Casimir bounds for a Heisenberg magnet in a field on an infinite stub chain

Site i has spin sᵢ and spin vector Sᵢ (ħ = 1). H is the sum of h over all shifts of the site numbers by multiples of 3. Enclose the ground-state energy per cell, e₀, for
  (a) h = 3S₁·S₂ + 2S₁·S₃ + 3S₃·S₄ − 9(S₁ᶻ + S₂ᶻ + S₃ᶻ), with all spins 1
  (b) h = 2S₁·S₂ + 2S₁·S₃ − S₃·S₄ − 6(S₁ᶻ + S₂ᶻ + S₃ᶻ), with spin 3/2 on sites 1 and 3; 2 on site 2
  (c) h = S₁·S₂ + S₁·S₃ + S₃·S₄ − 2(S₁ᶻ + S₂ᶻ + S₃ᶻ), with all spins 3/2

Bounds are rounded outwards (lower ones down, upper ones up). Percentages come from the rounded numbers as printed.

(a) Giving each term its own lowest eigenvalue, e₀ ≥ −43. Larger blocks can do better, and the addition of angular momenta solves some of them. Translates of a term count as the same term.

Two groups of sites whose spins add up to p and q have, at total spin S, a scalar product of at least [S(S+1) − p(p+1) − q(q+1)]/2. When a block's field μ equals one of its allowed values of S, S(S+1)/2 − μS is least there. Allowing single bonds to take shares of the field, write h as the sum of the left sides in
  6(−S₂ᶻ) ≥ −6
  3(−S₃ᶻ) ≥ −3
  3[S₄·S₃ − (S₃ + S₄)ᶻ] ≥ 3[(2 − 2·2)/2 − 1] = −6
  3[S₁·S₂ − (S₁ + S₂)ᶻ] ≥ −6
  S₁·S₃ − (S₁ + S₃)ᶻ ≥ (2 − 2·2)/2 − 1 = −2
  S₁·S₃ − 2(S₁ + S₃)ᶻ ≥ (6 − 2·2)/2 − 4 = −3
The shared terms add up: −6 − 3 = −9 for S₂ᶻ; −3 − 3 − 1 − 1·2 = −9 for S₃ᶻ, S₁ᶻ; 1 + 1 = 2 for S₁·S₃. So e₀ ≥ −26.

Allowing stars (a site with some of its neighbours), write h as the sum of the left sides in
  3(−S₂ᶻ) ≥ −3
  2[S₄·(S₃ + S₅) − 2(S₃ + S₄ + S₅)ᶻ] ≥ 2[(6 − 2 − 6)/2 − 4] = −10
  (1/2)[S₄·(S₃ + S₆) − 2(S₃ + S₄ + S₆)ᶻ] ≥ (1/2)[(6 − 2 − 6)/2 − 4] = −5/2
  S₁·(S₂ + S₃) − 2(S₁ + S₂ + S₃)ᶻ ≥ (6 − 2 − 6)/2 − 4 = −5
  (1/2)[S₃·(S₁ + S₄) − 2(S₁ + S₃ + S₄)ᶻ] ≥ −5/2
Here −3 − 2·2 − 1·2 = −9 for S₂ᶻ; 2 + 1/2 + 1/2 = 3 for S₃·S₄; 2 + 1 = 3 for S₁·S₂; −2·2 − (1/2)·2 − 1·2 − (1/2)·4 = −9 for S₁ᶻ; −2·2 − (1/2)·4 − 1·2 − (1/2)·2 = −9 for S₃ᶻ; 1/2 + 1 + 1/2 = 2 for S₁·S₃. So e₀ ≥ −23.

For an upper bound, take the state, repeated every three sites, with
  S₄ and S₃ + S₅ (spin 2) coupled to spin 2 up, with scalar product −1 and ⟨S₃ᶻ⟩ = ⟨S₅ᶻ⟩ = 5/6, ⟨S₄ᶻ⟩ = 1/3
In a group of sites at its largest spin p, Sᵢ acts as sᵢ/p times the group's spin, and an inner bond gives sᵢsⱼ. The moments follow from a rule: if spins p and q are coupled to total spin S with Sᶻ = S, the first has the mean z component [S(S+1) + p(p+1) − q(q+1)]/(2S + 2). A bond between separate factors of the state gives ⟨Sᵢᶻ⟩⟨Sⱼᶻ⟩. This gives ⟨h⟩ = 3·(−1/2) + 2·(1/3)·(5/6) + 3·(−1/2) − 9·2 = −184/9 ≤ −20.4444.

Hence −23 ≤ e₀ ≤ −20.4444, a gap of 13% of the trial energy's depth below the spectrum's mean (at 0). A ring of 6 sites gives −21.339 (uncertified).

(b) Term by term, e₀ ≥ −195/4.

Allowing single bonds to take shares of the field, write h as the sum of the left sides in
  −S₃·S₄ ≥ −9/4
  2(−S₂ᶻ) ≥ −4
  4(−S₃ᶻ) ≥ −6
  S₁·S₂ − (3/2)(S₁ + S₂)ᶻ ≥ (15/4 − 15/4 − 6)/2 − 9/4 = −21/4
  S₁·S₂ − (5/2)(S₁ + S₂)ᶻ ≥ (35/4 − 15/4 − 6)/2 − 25/4 = −27/4
  2[S₁·S₃ − (S₁ + S₃)ᶻ] ≥ 2[(2 − 2·(15/4))/2 − 1] = −15/2
Here −2 − 1·(3/2) − 1·(5/2) = −6 for S₂ᶻ; −4 − 2 = −6 for S₃ᶻ; 1 + 1 = 2 for S₁·S₂; −1·(3/2) − 1·(5/2) − 2 = −6 for S₁ᶻ. So e₀ ≥ −127/4 = −31.75.

Allowing stars, write h as the sum of the left sides in
  −S₃·S₄ ≥ −9/4
  2[S₁·(S₂ + S₃) − 3(S₁ + S₂ + S₃)ᶻ] ≥ 2[(12 − 15/4 − 63/4)/2 − 9] = −51/2
Here −2·3 = −6 for S₁ᶻ, S₂ᶻ, S₃ᶻ. So e₀ ≥ −111/4 = −27.75.

For an upper bound, take the state, repeated every three sites, with
  S₂ + S₃ (spin 7/2) and S₁ coupled to spin 3 up, with scalar product −15/4 and ⟨S₁ᶻ⟩ = 0, ⟨S₂ᶻ⟩ = 12/7, ⟨S₃ᶻ⟩ = 9/7
This gives ⟨h⟩ = 2·(−15/7) + 2·(−45/28) − 6·3 = −51/2 = −25.5.

Hence −27.75 ≤ e₀ ≤ −25.5, a gap of 8.8% of the trial energy's depth below the spectrum's mean (at 0). A ring of 6 sites gives −26.434.

(c) Term by term, e₀ ≥ −81/4.

If the spins of two groups of sites add up to p ≥ q, the scalar product of their spin vectors is at least −q(p + 1). Allowing single bonds to take shares of the field, write h as the sum of the left sides in
  2(−S₂ᶻ) ≥ −3
  S₄·S₃ − (S₃ + S₄)ᶻ ≥ (2 − 2·(15/4))/2 − 1 = −15/4
  S₁·S₂ ≥ −(3/2)·(5/2) = −15/4
  S₁·S₃ − (S₁ + S₃)ᶻ ≥ −15/4
Here −1 − 1 = −2 for S₁ᶻ, S₃ᶻ. So e₀ ≥ −57/4 = −14.25.

Allowing stars, write h as the sum of the left sides in
  (2/5)[S₄·(S₃ + S₅) − (5/2)(S₃ + S₄ + S₅)ᶻ] ≥ (2/5)[(35/4 − 15/4 − 12)/2 − 25/4] = −39/10
  (2/5)S₄·(S₃ + S₆) ≥ −(2/5)·(3/2)·4 = −12/5
  (2/5)[S₁·(S₂ + S₃) − (5/2)(S₁ + S₂ + S₃)ᶻ] ≥ −39/10
  (1/5)S₄·(S₃ + S₅ + S₆) ≥ −(1/5)·(3/2)·(11/2) = −33/20
Here 2/5 + 2/5 + 1/5 = 1 for S₃·S₄, S₁·S₂, S₁·S₃; −(2/5)·(5/2) − (2/5)·(5/2) = −2 for S₁ᶻ, S₃ᶻ, S₂ᶻ. So e₀ ≥ −11.85.

For an upper bound, take the state, repeated every six sites, with
  S₆ + S₈ + S₉ (spin 9/2) and S₇ coupled to spin 3 up, with scalar product −33/4 and ⟨S₆ᶻ⟩ = ⟨S₈ᶻ⟩ = ⟨S₉ᶻ⟩ = 11/8, ⟨S₇ᶻ⟩ = −9/8
  S₄ᶻ = −3/2, S₅ᶻ = 3/2
Two cells give e₀ ≤ [−11/4 − 11/4 + (11/8)·(−3/2) + (−3/2)·(3/2) + (−3/2)·(11/8) − 11/4 − 2·3]/2 = −165/16 = −10.3125.

Hence −11.85 ≤ e₀ ≤ −10.3125, a gap of 15% of the trial energy's depth below the spectrum's mean (at 0). A ring of 6 sites gives −11.156.